The anatomy of a DQG certificate for H₂BSeH, (8e, 7o)

The model geometry is planar Cs, with these bond lengths in Å: B–Se 1.90; B–H1 1.20; B–H2 1.20; Se–H3 1.47. Angles: H1–B–Se 116°, H2–B–Se 121°, H3–Se–B 98°. Dihedral: H1–B–Se–H3 180°. H is the Coulomb Hamiltonian of 8 electrons in the 7 natural orbitals of a ¹A′ CASSCF/cc-pVDZ solution, with 17 inner orbitals (13 a′, 4 a″) kept full. This finite model is defined by its integrals in double precision, and its lower bounds say nothing about the continuum.

Orbitals (Cs labels; main atomic weights):
1 (a′): mainly s; Se 4s 77%, B 2p 13%
2 (a″): π(B–Se); Se 4p 87%, B 2p 13%
3 (a′): σ(B–Se, Se–H3); Se 4p 72%, H3 1s 13%
4 (a′): σ(B–Se, Se–H3); Se 4p 52%, H3 1s 29%
5 (a′): σ*(Se–H3); Se 4p 46%, H3 1s 39%
6 (a″): π*(B–Se); B 2p 55%, Se 4p 10%, non-valence 35%
7 (a′): σ*(B–Se); Se 4p 23%, B 2p 20%, Se 4s 12%, non-valence 23%

The determinant Φ with occupations |2222000⟩ lies at −2426.2489 hartree. E is H's lowest singlet eigenvalue, in millihartree (mEh) from there, and −E will be called the correlation energy. Which spin and symmetry blocks of the D, Q and G conditions carry the lower bound, and which squares hold its slack?

Energy bounds are rounded outwards (lower ones down, upper ones up). The gaps and percentages that follow come from the printed numbers, except the channels' shares in Φ and Ψ, which are rounded to add up to 100%.

⟨H⟩ is linear in the one- and two-electron density matrices (the moments), so its minimum under conditions that every state obeys is a lower bound, here certified in interval arithmetic. The minimizing moments are called the optimum. With annihilators a, occupations n = a†a and their total N, ⟨B†B⟩ ≥ 0 for any linear combination B of monomials aa (D), a†a† (Q) or a†a (G). For aaa (T1) or a†aa (T2), the three-electron terms cancel in ⟨B†B + BB†⟩ ≥ 0. T2′ is ⟨B†B + CC†⟩ ≥ 0, where C is of type a†aa and B adds single annihilators to it. The moments are spin-invariant, and obey the sum rules ⟨X(N − 8)⟩ = ⟨XS_z⟩ = 0 for X = 1 or a†a. So the 8 electrons form 10 singlet and 18 triplet pairs, and the 6 holes 6 and 9. The singlet operators are P(p,q) = (a_p↑a_q↓ + a_q↑a_p↓)/√2, P(p,p) = a_p↑a_p↓ and C(p,q) = (a†_p↑a_q↑ + a†_p↓a_q↓)/√2, and the triplets are represented by R(p,q) = a_p↑a_q↑ and M(p,q) = a†_p↑a_q↓. Each condition thus splits into a singlet and a triplet channel, which are matrices with a row for each operator.

Full CI (260 ¹A′ functions) gives a state Ψ with the leading weights |2222000⟩ 0.958, |2211101⟩ 0.0055, |2220200⟩ 0.0052, |2022020⟩ 0.0051, |2202200⟩ 0.0041, |2121011⟩ 0.0036 and occupations 1.996, 1.976, 1.973, 1.969, 0.035, 0.027, 0.023. Ψ proves E ≤ −52.3010 and is numerically exact, so a lower bound's gap to that is its own slack. DQG gives E ≥ −58.86 in 0.09 s, a gap of 6.559 mEh, or 13% of the correlation energy.

The multipliers found write H − L = Σ w B†B, with L the bound and w ≥ 0 in mEh, up to the sum rules and the spin average. So in Φ the squares add up to −L = 58.86 mEh. These are the largest, with the leading terms of each normalized B (all such details are uncertified).
block | terms of B that annihilate Φ | its other terms | w | ⟨B†B⟩ in Φ | product
G singlet A′ | 0.48 C(4,7) + 0.48 C(2,6) − 0.39 C(3,7) + … | 0.12 C(6,2) + 0.07 C(7,4) − 0.06 C(7,3) − 0.05 C(5,3) − 0.05 C(2,2) + … | 776 | 0.027 | 21.0
Q singlet A′ | 0.66 P†(1,1) + 0.49 P†(4,4) + 0.42 P†(3,3) + … | 0.09 P†(5,5) + 0.06 P†(7,7) + 0.06 P†(6,6) + … | 531 | 0.016 | 8.50
D singlet A′ | 0.68 P(5,5) − 0.49 P(5,7) + 0.44 P(7,7) + … | 0.08 P(4,4) + 0.06 P(3,3) + 0.06 P(3,4) + 0.04 P(2,2) + 0.03 P(1,1) + … | 307 | 0.016 | 4.91
G triplet A′ | 0.62 M(1,7) − 0.54 M(4,5) − 0.33 M(3,5) + … | 0.07 M(5,4) + 0.05 M(5,3) − 0.03 M(7,3) + 0.03 M(6,2) − 0.03 M(7,1) + … | 382 | 0.011 | 4.20
That is 66% of the sum.

In Ψ they add up to the gap, and the bound would be exact if every B annihilated Ψ. These are the largest there.
block | terms of B that annihilate Φ | its other terms | w | ⟨B†B⟩ in Ψ | product
G singlet A″ | 0.45 C(4,6) + 0.36 C(1,2) − 0.36 C(3,6) + … | −0.06 C(7,2) + 0.04 C(6,4) − 0.04 C(6,3) + 0.02 C(5,2) + 0.01 C(6,1) | 412 | 0.0012 | 0.494
G triplet A′ | 0.42 M(3,4) + 0.37 M(4,3) + 0.36 M(1,5) + … | −0.03 M(5,4) + 0.02 M(7,3) − 0.01 M(5,1) + … | 483 | 0.00096 | 0.464
G singlet A′ | 0.48 C(4,7) + 0.48 C(2,6) − 0.39 C(3,7) + … | 0.12 C(6,2) + 0.07 C(7,4) − 0.06 C(7,3) − 0.05 C(5,3) − 0.05 C(2,2) + … | 776 | 0.00052 | 0.404
G singlet A″ | 0.52 C(1,2) + 0.47 C(4,2) + 0.44 C(5,6) + … | −0.02 C(7,2) + 0.02 C(6,4) − 0.01 C(6,3) | 150 | 0.0026 | 0.390
That is 27% of the sum.

Each channel's share of those two sums, over all its squares before rounding, and the bound without it:
channel | rows | in Φ | in Ψ | E ≥ without it | factor on the gap
D singlet | 28 | 13% | 4% | −60.81 | ×1.30
D triplet | 21 | < 1% | < 1% | −58.86 | ×1.00
Q singlet | 28 | 23% | 18% | −67.79 | ×2.36
Q triplet | 21 | < 1% | 10% | −59.58 | ×1.11
G singlet | 49 | 52% | 46% | −131.4 | ×12.1
G triplet | 49 | 12% | 22% | −64.77 | ×1.90

Without the G singlet, the optimum violates G, for example on orbitals 2 [π(B–Se)], 4 [σ(B–Se, Se–H3)], 6 [π*(B–Se)] and 7 [σ*(B–Se)]. Take B₁ = a†₆↓a₂↓, B₂ = a†₂↑a₆↑ and B₃ = a†₄↓a₇↓.
rounded mean of | Ψ | optimum
B₁†B₁ = n₂↓(1−n₆↓) = n₂↓ − n₂↓n₆↓ | 0.985 | 0.950
B₂†B₂ = (1−n₂↑)n₆↑ = n₆↑ − n₂↑n₆↑ | 0.011 | 0.043
B₃†B₃ = (1−n₄↓)n₇↓ = n₇↓ − n₄↓n₇↓ | 0.005 | 0.024
B₁†B₂ = a†₂↓a₆↓a†₂↑a₆↑ = a†₂↑a†₂↓a₆↓a₆↑ | −0.072 | −0.187
B₁†B₃ = a†₂↓a₆↓a†₄↓a₇↓ = a†₂↓a†₄↓a₇↓a₆↓ | −0.033 | −0.142
B₂†B₃ = a†₆↑a₂↑a†₄↓a₇↓ = −a†₄↓a†₆↑a₇↓a₂↑ | 0.005 | −0.001
For B = B₁ + 3B₂ + 3B₃, the last column gives ⟨B†B⟩ = 0.950 + 9×0.043 + 9×0.024 − 6×0.187 − 6×0.142 − 18×0.001 = −0.439, against 0.589 in Ψ.

Without the Q singlet, the optimum violates Q, for example on orbitals 1 [mainly s], 4 [σ(B–Se, Se–H3)] and 5 [σ*(Se–H3)]. Take B₁ = a†₅↑a†₅↓, B₂ = a†₄↑a†₄↓ and B₃ = a†₁↑a†₁↓.
rounded mean of | Ψ | optimum
B₁†B₁ = (1−n₅↑)(1−n₅↓) = 1 − n₅↑ − n₅↓ + n₅↑n₅↓ | 0.977 | 0.976
B₂†B₂ = (1−n₄↑)(1−n₄↓) = 1 − n₄↑ − n₄↓ + n₄↑n₄↓ | 0.008 | 0.004
B₃†B₃ = (1−n₁↑)(1−n₁↓) = 1 − n₁↑ − n₁↓ + n₁↑n₁↓ | 0.001 | 0.002
B₁†B₂ = a₅↓a₅↑a†₄↑a†₄↓ = a†₄↑a†₄↓a₅↓a₅↑ | −0.072 | −0.086
B₁†B₃ = a₅↓a₅↑a†₁↑a†₁↓ = a†₁↑a†₁↓a₅↓a₅↑ | −0.020 | −0.054
B₂†B₃ = a₄↓a₄↑a†₁↑a†₁↓ = a†₁↑a†₁↓a₄↓a₄↑ | 0.002 | −0.005
For B = B₁ + 5B₂ + 4B₃, the last column gives ⟨B†B⟩ = 0.976 + 25×0.004 + 16×0.002 − 10×0.086 − 8×0.054 − 40×0.005 = −0.384, against 0.393 in Ψ.

Without the G triplet, the optimum violates G, for example on orbitals 3, 4 [σ(B–Se, Se–H3)]. Take B₁ = a†₄↑a₃↓ and B₂ = a†₃↑a₄↓.
rounded mean of | Ψ | optimum
B₁†B₁ = n₃↓(1−n₄↑) = n₃↓ − n₃↓n₄↑ | 0.011 | 0.005
B₂†B₂ = (1−n₃↑)n₄↓ = n₄↓ − n₃↑n₄↓ | 0.009 | 0.003
B₁†B₂ = a†₃↓a₄↑a†₃↑a₄↓ = −a†₃↑a†₃↓a₄↓a₄↑ | −0.007 | −0.009
In the last column the cross term's size exceeds the Cauchy–Schwarz limit √(0.005×0.003) = 0.004. For B = B₁ + B₂, ⟨B†B⟩ = 0.005 + 0.003 − 2×0.009 = −0.010, against 0.006 in Ψ.

Without the D singlet, the optimum violates D, for example on orbitals 2 [π(B–Se)], 6 [π*(B–Se)] and 7 [σ*(B–Se)]. Take B₁ = a₂↓a₂↑, B₂ = a₆↓a₆↑ and B₃ = a₇↓a₇↑.
rounded mean of | Ψ | optimum
B₁†B₁ = n₂↑n₂↓ | 0.9824 | 0.9799
B₂†B₂ = n₆↑n₆↓ | 0.0078 | 0.0080
B₃†B₃ = n₇↑n₇↓ | 0.0049 | 0.0070
B₁†B₂ = a†₂↑a†₂↓a₆↓a₆↑ | −0.0718 | −0.0846
B₁†B₃ = a†₂↑a†₂↓a₇↓a₇↑ | −0.0285 | −0.0573
B₂†B₃ = a†₆↑a†₆↓a₇↓a₇↑ | 0.0046 | 0.0011
For B = B₁ + 7B₂ + 5B₃, the last column gives ⟨B†B⟩ = 0.9799 + 49×0.0080 + 25×0.0070 − 14×0.0846 − 10×0.0573 + 70×0.0011 = −0.1335, against 0.5189 in Ψ.

Without the Q triplet, the optimum violates Q, for example on orbitals 1 [mainly s], 2 [π(B–Se)], 6 [π*(B–Se)] and 7 [σ*(B–Se)]. Take B₁ = a†₁↑a†₇↑ and B₂ = a†₂↑a†₆↑.
rounded mean of | Ψ | optimum
B₁†B₁ = (1−n₁↑)(1−n₇↑) = 1 − n₁↑ − n₇↑ + n₁↑n₇↑ | 0.0010 | 0.0011
B₂†B₂ = (1−n₂↑)(1−n₆↑) = 1 − n₂↑ − n₆↑ + n₂↑n₆↑ | 0.0014 | 0.0002
B₁†B₂ = a₇↑a₁↑a†₂↑a†₆↑ = a†₂↑a†₆↑a₇↑a₁↑ | 0.0004 | 0.0016
In the last column the cross term's size exceeds the Cauchy–Schwarz limit √(0.0011×0.0002) = 0.0005. For B = B₁ − B₂, ⟨B†B⟩ = 0.0011 + 0.0002 − 2×0.0016 = −0.0019, against 0.0016 in Ψ.

Dropping a single symmetry block of G gives these lower bounds, and factors on the gap.
symmetry | rows | singlet | triplet
A′ | 29 | −128.0 (×11.5) | −63.96 (×1.78)
A″ | 20 | −65.93 (×2.08) | −59.34 (×1.07)

Adding three-index channels to DQG, one at a time:
added | rows | E ≥ | gap closed | seconds
T1 doublet | 112 | −54.64 | 64% | 0.2
T1 quartet | 35 | −57.30 | 24% | 0.1
T2′ doublet | 350 | −52.4367 | 98% | 0.9
T2′ quartet | 147 | −54.118 | 72% | 0.2
all four | 644 | −52.4363 | 98% | 1.3